Bounds without integrals for a particle on the 3-sphere

(a) A particle on the unit 3-sphere has H = −∇² + V with V = 6 cos²θ − cos⁴θ (ħ²/2m = 1), where θ is the angle from a pole. E₀ is its lowest energy. Enclose E₀ between the extremes of local energies.
(b) As in (a), with V = 6 cos²θ − 4 cos⁴θ.
(c) As in (a), with V = 6 cos²θ − 16 cos⁴θ.

Bounds are rounded outwards (lower ones down, upper ones up). Gaps and percentages come from the rounded numbers as printed.

(a) The ground state has no node, so work among functions of θ alone. Here ∇²ψ = ψ″ + 2ψ′ cot θ, with weight sin²θ. With c = cos θ ∈ [−1, 1], V = 6c² − c⁴.

The positive function φ = exp(−∫W dθ) has the local energy U = Hφ/φ = V + div W − W², where div W = W′ + 2W cot θ. Barta's inequality gives E₀ ≥ inf U. If φ has finite energy, its energy is an average of U, so E₀ ≤ sup U too.

With W = ac sin θ, U = (a² − 1)c⁴ + (−a² + 4a + 6)c² − a, and inf U is largest near a = −1.18. For W = −(19c/16) sin θ,
  div W = 19/16 − 19c²/4 and W² = 361c²/256 − 361c⁴/256
  U = 105c⁴/256 − 41c²/256 + 19/16
  U − 2999/2560 = 105c⁴/256 − 41c²/256 + 41/2560 = (205/512)(c² − 1/5)² + 5c⁴/512 ≥ 0
so E₀ ≥ 2999/2560 > 1.1714.

The same form can make sup U small instead. For W = −(5c/4) sin θ,
  div W = 5/4 − 5c² and W² = 25c²/16 − 25c⁴/16
  U = 9c⁴/16 − 9c²/16 + 5/4
  5/4 − U = 9c²/16 − 9c⁴/16 = (9/16)c²(1 − c²) ≥ 0
so E₀ ≤ 5/4 = 1.25. Here φ is smooth and bounded.

With W = (bc³ + ac) sin θ, U = b²c⁸ + (2ab − b²)c⁶ + (a² − 2ab + 6b − 1)c⁴ + (−a² + 4a − 3b + 6)c² − a, and inf U is largest near a = −1.19 and b = −0.0636. For W = (−c³/16 − 19c/16) sin θ,
  div W = −3c⁴/8 − 73c²/16 + 19/16 and W² = −c⁸/256 − 37c⁶/256 − 323c⁴/256 + 361c²/256
  U = c⁸/256 + 37c⁶/256 − 29c⁴/256 + 7c²/256 + 19/16
  U − 19/16 = c⁸/256 + 37c⁶/256 − 29c⁴/256 + 7c²/256 = (841/7168)c²(c² − 14/29)² + c⁸/256 + 195c⁶/7168 ≥ 0
so E₀ ≥ 19/16 = 1.1875.

So 1.1875 ≤ E₀ ≤ 1.2500, a gap of 5.3% of the zero-point energy. Numerically (uncertified) E₀ ≈ 1.19019. On the same scale the lower bounds 1.1714 and 1.1875 miss it by 1.6% and 0.23%, and the upper by 5.0%.

(b) With c = cos θ ∈ [−1, 1], V = 6c² − 4c⁴.

With W = ac sin θ, U = (a² − 4)c⁴ + (−a² + 4a + 6)c² − a, and inf U is largest near a = −0.500. For W = −(c/2) sin θ,
  div W = 1/2 − 2c² and W² = c²/4 − c⁴/4
  U = −15c⁴/4 + 15c²/4 + 1/2
  U − 1/2 = 15c²/4 − 15c⁴/4 = (15/4)c²(1 − c²) ≥ 0
so E₀ ≥ 1/2 = 0.5.

The same form can make sup U small instead. For W = −c sin θ,
  div W = 1 − 4c² and W² = c² − c⁴
  U = −3c⁴ + c² + 1
  13/12 − U = 3c⁴ − c² + 1/12 = 3(c² − 1/6)² ≥ 0
so E₀ ≤ 13/12 < 1.084. Here φ is smooth and bounded.

So 0.500 ≤ E₀ ≤ 1.084, a gap of 63% of the zero-point energy. Numerically (uncertified) E₀ ≈ 0.9308. On the same scale the lower bound misses it by 46%, and the upper by 16%.

(c) With c = cos θ ∈ [−1, 1], V = 6c² − 16c⁴.

With W = ac³ sin θ, U = a²c⁸ − a²c⁶ + (6a − 16)c⁴ + (6 − 3a)c², and inf U is largest near a = 3.40. For W = 3c³ sin θ,
  div W = 18c⁴ − 9c² and W² = 9c⁶ − 9c⁸
  U = 9c⁸ − 9c⁶ + 2c⁴ − 3c²
  U + 17/8 = 9c⁸ − 9c⁶ + 2c⁴ − 3c² + 17/8 = (c² − 3/4)²(9c⁴ + 9c²/2 + 59/16) + 13/256 ≥ 0
so E₀ ≥ −17/8 > −2.13.

The same form can make sup U small instead. For W = 3c³ sin θ,
  div W = 18c⁴ − 9c² and W² = 9c⁶ − 9c⁸
  U = 9c⁸ − 9c⁶ + 2c⁴ − 3c²
  −U = c²(1 − c²)(9c⁴ + 2) + c² ≥ 0
so E₀ ≤ 0. Here φ is smooth and bounded.

With W = (bc³ + ac) sin θ, U = b²c⁸ + (2ab − b²)c⁶ + (a² − 2ab + 6b − 16)c⁴ + (−a² + 4a − 3b + 6)c² − a, and inf U is largest near a = 1.21 and b = 2.08. For W = (11c³/5 + 6c/5) sin θ,
  div W = 66c⁴/5 − 9c²/5 − 6/5 and W² = −121c⁸/25 − 11c⁶/25 + 96c⁴/25 + 36c²/25
  U = 121c⁸/25 + 11c⁶/25 − 166c⁴/25 + 69c²/25 − 6/5
  U + 341/270 = (c² − 2/3)²(121c⁴/25 + 517c²/75 + 1/18) + (31/90)(c² − 1/3)² ≥ 0
so E₀ ≥ −341/270 > −1.27.

The same form can make sup U small instead. For W = (5c³/3 + 4c/3) sin θ,
  div W = 10c⁴ + c²/3 − 4/3 and W² = −25c⁸/9 − 5c⁶/3 + 8c⁴/3 + 16c²/9
  U = 25c⁸/9 + 5c⁶/3 − 26c⁴/3 + 41c²/9 − 4/3
  −2/3 − U = −25c⁸/9 − 5c⁶/3 + 26c⁴/3 − 41c²/9 + 2/3 = (c² − 3/10)²[(1 − c²)(25c²/9 + 55/9) + 236/405] + (361/1620)(c² − 51/95)² ≥ 0
so E₀ ≤ −2/3 < −0.66. Here φ is smooth and bounded.

So −1.27 ≤ E₀ ≤ −0.66, a gap of 6.8% of the zero-point energy (8.99). Numerically (uncertified) E₀ ≈ −1.006. On the same scale the lower bounds −2.13 and −1.27 miss it by 13% and 2.9%, and the upper bounds 0.00 and −0.66 by 11% and 3.8%.